Hydrogen in a hard sphere with a magnetic field

In atomic units and without spin, H = ½(p + A)² − 1/r, with A = 0.45(−y, x, 0), in the continuum ball r < 3, with ψ = 0 at its wall. Enclose E, the lowest level with L_z = 0 and even parity in z. Levels are counted within that sector.

Bounds are rounded outwards (lower ones and floors down, upper ones up). Gaps come from the printed numbers.

Split off U = 0.10125(x² + y²), which is at least 0 in the ball. The rest, including 0.45L_z, separates, and local energies bound its first levels:
level | orbital | at least
1 | 1s | −0.424
2 | 2s | 1.111
3 | 3d | 1.292

Try f = (3 − r)Y(0, 0), where Y(ℓ, m) are normalized spherical harmonics with Condon–Shortley signs.
  (x² + y²)Y(0, 0) = r²[(2/3)Y(0, 0) − (2√5/15)Y(2, 0)], and ⟨r²⟩ = 18/7.
With ⟨½p²⟩ = 5/9 and ⟨1/r⟩ = 5/6, ⟨H⟩ ≈ 5/9 − 5/6 + 0.17357, so E ≤ −0.104, and the variance is 0.4122. Temple's bound E ≥ ⟨H⟩ − variance/(ρ − ⟨H⟩) needs a floor ρ under level 2 but above ⟨H⟩, and 1.111 is one.

To raise it, replace U by sU, so that every level rises with s. A floor ρ for one level then stays valid at larger s. There, each negative root of (H − ρ)v = μ(H − ρ)²v in a basis gives a floor ρ + 1/μ for one of the levels below (Lehmann). With 56 polynomials, and each s chosen beforehand from their Ritz values:
s | floor used | new floors, from level 1 | seconds, given the matrices
0.9 | 1.292 for level 3 | −0.332, 1.259 | 0.002
With ρ = 1.259 as the floor for level 2, the single function f gives E ≥ −0.1042 − 0.4122/1.363 ≥ −0.41. Four orthogonal functions, each normalized, do better:
function | row of H | row of H² | coefficient
(3 − r)Y(0, 0) | −0.104, 0.556, −0.094, 0 | 0.423, 0.826, −0.206, −0.131 | 20
(3 − r)(r − 3/2)Y(0, 0) | 0.556, 1.369, −0.099, −0.069 | 0.826, 4.008, −0.479, −0.670 | −3
r²(3 − r)Y(2, 0) | −0.094, −0.099, 1.721, 0.924 | −0.206, −0.479, 4.903, 10.886 | 3
r²(3 − r)(r − 21/10)Y(2, 0) | 0, −0.069, 0.924, 4.939 | −0.131, −0.670, 10.886, 46.475 | −1
That mixture has ⟨H⟩ ≈ −91.027/419 ≈ −0.217, ⟨H²⟩ ≈ 116.56/419 ≈ 0.278 and variance 0.231, so −0.38 ≤ E ≤ −0.21.

Lehmann's lower bound is Temple's for the best mixture. Here it and Ritz's upper bound use polynomials in r, x, y and z that vanish at the wall, and Δ ≈ 1.59 is the distance to level 2.
degree | functions | Lehmann from 1.111 | Lehmann from 1.259 | Ritz | gap/Δ | seconds, given the matrices
1 | 1 | −0.45 | −0.41 | −0.10 | 0.19 | 0.002
2 | 2 | −0.387 | −0.372 | −0.290 | 0.052 | 0.003
3 | 4 | −0.3275 | −0.3243 | −0.3205 | 0.0024 | 0.004
4 | 6 | −0.32208 | −0.32192 | −0.32178 | 8.8e-5 | 0.003
5 | 9 | −0.321831 | −0.321829 | −0.321813 | 1.0e-5 | 0.003
7 | 16 | −0.321814508 | −0.321814501 | −0.321814437 | 4.0e-8 | 0.003

The best function has ⟨x² + y²⟩ ≈ 0.943 (f has 1.71), and its largest weights are 0.9988 on Y(0, 0), 0.0011 on Y(2, 0) and 8.2e-7 on Y(4, 0) (uncertified).

Scaling the applied field:
factor | steps in s | level 2's floor before | after | lower | upper
0.1 | 0 | 1.111 | 1.111 | −0.42288 | −0.42287
0.3 | 0 | 1.111 | 1.111 | −0.41417 | −0.41416
0.7 | 0 | 1.111 | 1.111 | −0.37214 | −0.37213
1 | 1 | 1.111 | 1.259 | −0.32182 | −0.32181
1.3 | 1 | 1.111 | 1.263 | −0.25863 | −0.25862